Bottom of the lowest band, from local energies, in a rectangular lattice with plane group p2mm

A particle in the infinite continuum has H = −∇² + V, where

V = 1.5 C₁ + 1.5 C₂ − 0.6 C₃
C₁ = cos x
C₂ = cos x cos y
C₃ = cos 2x

The coordinates are the phases bᵢ·r of the cell's reciprocal basis, so ∇² = ∂x² + 1.5∂y², with energies in units of ħ²b₁²/2m. Reciprocal vectors G = (h, j) have integer entries, and |G|² = h² + 1.5j². Bound the least energy E₀, which is measured from V's mean.

Bounds are rounded outwards (lower ones down, upper ones up). Percentages come from the printed numbers.

Term by term, V ≥ v = −(1.5×1 + 1.5×1 + 0.6×1) = −3.6. To improve on E₀ ≥ −3.6, write H = (∇ + ∇S)†·(∇ + ∇S) + ε, with S real and periodic. Here ε = V + ∇²S − |∇S|² is the local energy of exp(−S). The first term is nonnegative and annihilates exp(−S), so min ε ≤ E₀ ≤ max ε (Barta).

Build S from C₁, C₂ and C₃. Each symmetrized wave C below has −∇²C = tC, so its coefficient in ∇Cᵢ·∇Cⱼ is that in CᵢCⱼ times (tᵢ + tⱼ − t)/2.

wave | t | size at most
C₁ | 1 | 1
C₂ | 2.5 | 1
C₃ | 4 | 1
C₄ = cos y | 1.5 | 1
C₅ = cos 2x cos y | 5.5 | 1
C₆ = cos 2y | 6 | 1
C₇ = cos 3x | 9 | 1
C₈ = cos 2x cos 2y | 10 | 1
C₉ = cos 3x cos y | 10.5 | 1
C₁₀ = cos 4x | 16 | 1

C₁² = 1/2 + (1/2) C₃, so |∇C₁|² = 1/2 − (1/2) C₃
C₁C₂ = (1/2) C₄ + (1/2) C₅, so ∇C₁·∇C₂ = (1/2) C₄ − (1/2) C₅
C₁C₃ = (1/2) C₁ + (1/2) C₇, so ∇C₁·∇C₃ = C₁ − C₇
C₂² = 1/4 + (1/4) C₃ + (1/4) C₆ + (1/4) C₈, so |∇C₂|² = 5/8 + (1/8) C₃ − (1/8) C₆ − (5/8) C₈
C₂C₃ = (1/2) C₂ + (1/2) C₉, so ∇C₂·∇C₃ = C₂ − C₉
C₃² = 1/2 + (1/2) C₁₀, so |∇C₃|² = 2 − 2 C₁₀

For S = s₁C₁ + s₂C₂ + s₃C₃, ε has mean −0.5 s₁² − 0.625 s₂² − 2 s₃², and its terms include C₁ times 1.5 − s₁ − 2 s₁s₃, C₂ times 1.5 − 2.5 s₂ − 2 s₂s₃ and C₃ times −0.6 − 4 s₃ + 0.5 s₁² − 0.125 s₂².

The coefficients 1.5, 0.6 and −0.15 would make ∇²S cancel V. Tuned for a term-by-term estimate, S = 0.62 C₂ − 0.16 C₃ gives
ε = −0.29145 + 1.5 C₁ + 0.1484 C₂ − 0.00805 C₃ + 0.04805 C₆ + 0.24025 C₈ − 0.1984 C₉ + 0.0512 C₁₀.
The waves add up to at most 2.195 in size, so E₀ ≥ −2.49.

Tuned for the true minimum, S = C₁ + 0.46 C₂ + 0.02 C₃ gives
ε = −0.63305 + 0.46 C₁ + 0.3316 C₂ − 0.20645 C₃ − 0.46 C₄ + 0.46 C₅ + 0.02645 C₆ + 0.04 C₇ + 0.13225 C₈ + 0.0184 C₉ + 0.0008 C₁₀.
At (π, 0), ε ≈ −1.53, and subdivision proves −1.60 ≤ ε ≤ 0.4 everywhere.

Since min ε is concave in S, it can be maximized numerically, and then proved by subdivision. The listed waves join S in order of their terms' sizes in the last ε above. The shortfall is measured from the upper end of −1.29639 ≤ E₀ ≤ −1.29638, which Ritz's method and a Schur complement give in 494 fully symmetric functions (the ground state is positive, so it has that symmetry).

waves in S | rounded coefficients of C₁, C₂, C₃ | E₀ ≥ | relative shortfall | time
C₁, C₂ and C₃ | 1.0, 0.46, 0.02 | −1.60 | 23% | 32 ms
+ C₄, C₅ | 1.3, 0.30, 0.01 | −1.43 | 10% | 50 ms
+ C₆, C₇, C₈ | 1.3, 0.36, 0.005 | −1.356 | 4.6% | 85 ms
+ C₉, C₁₀ | 1.3, 0.37, 0.02 | −1.338 | 3.2% | 83 ms
+ 10 more from the previous row's ε | 1.4, 0.40, 0.06 | −1.308 | 0.90% | 0.3 s
+ 20 more from the previous row's ε | 1.4, 0.43, 0.08 | −1.2976 | 0.094% | 2.5 s

Second-order perturbation theory gives −1.5²×(1/2)/1 − 1.5²×(1/4)/2.5 − 0.6²×(1/2)/4 ≈ −1.395, which is provably too low, by about 7.6% of |E₀|.

Scale V by λ, and compare the first row's bound and relative shortfall with those of the Schur complement on the 5 functions of least t, which lowers λV among the rest to a floor proved afresh for each λ. Barta's bounds use the unrounded coefficients.

λ | E₀ at most | floor of λV | rounded coefficients in S | Barta | Schur
0.25 | −0.09366 | −0.9 | 0.37, 0.15, −0.007 | −0.1569 (68%) | −0.09377 (0.12%)
1 | −1.29638 | −3.6 | 1.0, 0.46, 0.02 | −1.60 (23%) | −1.366 (5.4%)
4 | −9.33 | −14.4 | 2.0, 1.2, 0.04 | −9.75 (4.5%) | −12.25 (31%)
16 | −47.11 | −57.6 | 4.1, 2.6, 0.08 | −47.56 (0.96%) | −62.6 (33%)

Barta's bound is the higher only at λ = 4 and 16.